A waveguide of width 4 with three bulges

x | 0 | 2 | 4 | 5 | 9 | 11 | 17 | 21 | 25 | 29 | 33 | 34 | 36
ceiling | 4 | 6 | 3 | 6 | 4 | 5 | 3 | −1 | −4 | −2 | −3 | −5 | −7
floor | 0 | 0 | −2 | −1 | −3 | −3 | −5 | −6 | −8 | −9 | −10 | −12 | −11

Two hard walls run straight between these heights, and level beyond them. Bound the eigenvalues λₙ of −∇² below the continuum.

Bounds are rounded outwards (lower ones down, upper ones up), and all levels with the potential V are rounded down. Gaps and percentages come from the printed numbers.

The continuum's edge is π²/16 = 0.6168503. A cross-section of width w costs at least V = π²/w², so the lowest level of −f″ + Vf is a lower bound. Trial states f(x) times the local transverse ground state instead see W = V + (π²(a² + ab + b²)/3 + (a − b)²/4)/w², where a and b are the floor's and ceiling's slopes. So every level of −f″ + Wf is an upper bound (Born–Huang).

x | w | a, b | Ww²
0 to 2 | 4 to 6 | 0, 1 | 4π²/3 + 1/4 = 13.41
2 to 4 | 6 to 5 | −1, −3/2 | 31π²/12 + 1/16 = 25.56
4 to 5 | 5 to 7 | 1, 3 | 16π²/3 + 1 = 53.64
5 to 9 | 7 | −1/2, −1/2 | 5π²/4 = 12.34
9 to 11 | 7 to 8 | 0, 1/2 | 13π²/12 + 1/16 = 10.75
11 to 17 | 8 | −1/3, −1/3 | 10π²/9 = 10.97
17 to 21 | 8 to 5 | −1/4, −1 | 23π²/16 + 9/64 = 14.33
21 to 25 | 5 to 4 | −1/2, −3/4 | 67π²/48 + 1/64 = 13.79
25 to 29 | 4 to 7 | −1/4, 1/2 | 17π²/16 + 9/64 = 10.63
29 to 33 | 7 | −1/4, −1/4 | 17π²/16 = 10.49
33 to 34 | 7 | −2, −2 | 5π² = 49.35
34 to 36 | 7 to 4 | 1/2, −1 | 5π²/4 + 9/16 = 12.90

At the energy edge − κ², the solution that decays on the left starts with f′/f = κ. By Sturm, a level lies lower exactly if f has a node or ends with f′/f < −κ. In unit steps, integrate with each step's least V at κ = 0.66, and with its largest W at κ = 0.62. The integration carries unrounded values.

to x | w there | least V | f′/f | largest W | f′/f
1 | 5 | 0.395 | 0.532 | 0.838 | 0.742
2 | 6 | 0.274 | 0.410 | 0.536 | 0.608
3 | 11/2 | 0.274 | 0.358 | 0.845 | 0.743
4 | 5 | 0.326 | 0.370 | 1.022 | 0.862
5 | 7 | 0.201 | 0.285 | 2.146 | 1.343
6 | 7 | 0.201 | 0.238 | 0.252 | 0.584
7 | 7 | 0.201 | 0.209 | 0.252 | 0.382
8 | 7 | 0.201 | 0.189 | 0.252 | 0.291
9 | 7 | 0.201 | 0.176 | 0.252 | 0.240
10 | 15/2 | 0.175 | 0.145 | 0.219 | 0.183
11 | 8 | 0.154 | 0.103 | 0.191 | 0.119
12 | 8 | 0.154 | 0.068 | 0.171 | 0.051
13 | 8 | 0.154 | 0.038 | 0.171 | −0.011
14 | 8 | 0.154 | 0.011 | 0.171 | −0.074
15 | 8 | 0.154 | −0.016 | 0.171 | −0.148
16 | 8 | 0.154 | −0.045 | 0.171 | −0.248
17 | 8 | 0.154 | −0.075 | 0.171 | −0.415
18 | 29/4 | 0.154 | −0.111 | 0.273 | −0.637
19 | 13/2 | 0.188 | −0.117 | 0.339 | −1.385
20 | 23/4 | 0.234 | −0.074 | 0.433 | node
21 | 5 | 0.299 | 0.041 | 0.573 | –
22 | 19/4 | 0.395 | 0.232 | 0.611 | –
23 | 9/2 | 0.437 | 0.386 | 0.681 | –
24 | 17/4 | 0.487 | 0.492 | 0.764 | –
25 | 4 | 0.546 | 0.568 | 0.862 | –
26 | 19/4 | 0.437 | 0.528 | 0.664 | –
27 | 11/2 | 0.326 | 0.443 | 0.471 | –
28 | 25/4 | 0.253 | 0.358 | 0.351 | –
29 | 7 | 0.201 | 0.279 | 0.272 | –
30 | 7 | 0.201 | 0.234 | 0.214 | –
31 | 7 | 0.201 | 0.206 | 0.214 | –
32 | 7 | 0.201 | 0.188 | 0.214 | –
33 | 7 | 0.201 | 0.175 | 0.214 | –
34 | 7 | 0.201 | 0.166 | 1.007 | –
35 | 11/2 | 0.201 | 0.160 | 0.426 | –
36 | 4 | 0.326 | 0.259 | 0.806 | –

The first ends above −0.66 with no node, so no level is below 0.1812. The second has a node, so λ₁ ≤ 0.2325. These and finer steps give these levels, where with V only the first is a bound:

step | levels with V | with W
1 | 0.1891, 0.2656, 0.2695, 0.3596, 0.4322, 0.4754, 0.5719 | 0.2283, 0.3557, 0.3656, 0.5354
1/4 | 0.1925, 0.2746, 0.2787, 0.3765, 0.4564, 0.4938, 0.5884 | 0.2244, 0.3434, 0.3553, 0.5167, 0.60800
1/32 | 0.1935, 0.2775, 0.2815, 0.3819, 0.4642, 0.4999, 0.5935 | 0.2233, 0.3402, 0.3526, 0.5118, 0.5997

Cutting off a lead 1.5 widths down with a Robin wall of coefficient κ leaves a tail that costs at least its threshold minus κ². So λₙ is at least the smaller of that and the cut region's n-th level, which finite elements bound by Lehmann–Goerisch. The same functions, with tails that decay at the rate κ, give upper bounds. Binding is the edge minus the upper bound.

n | κ | lower | upper | binding/edge | gap/binding
1 | 0.6338 | 0.214957 | 0.214959 | 65.2% | 0.00050%
2 | 0.5412 | 0.323827 | 0.323829 | 47.5% | 0.00068%
3 | 0.5391 | 0.326066 | 0.326075 | 47.1% | 0.0031%
4 | 0.4097 | 0.448848 | 0.448895 | 27.2% | 0.028%
5 | 0.2732 | 0.542142 | 0.542152 | 12.1% | 0.013%
6 | 0.2143 | 0.57072 | 0.57088 | 7.45% | 0.35%

Neumann cuts at x = 0 and 36 leave level 7 at or above 0.6274, so exactly six levels lie below the edge. Of the binding energies of the first six, in steps of 1/32, V gives 105%, 116%, 115%, 140%, 204% and 254%, and W gives 98%, 94%, 91%, 63%, 23% and nothing. The stepped V also has one spurious level.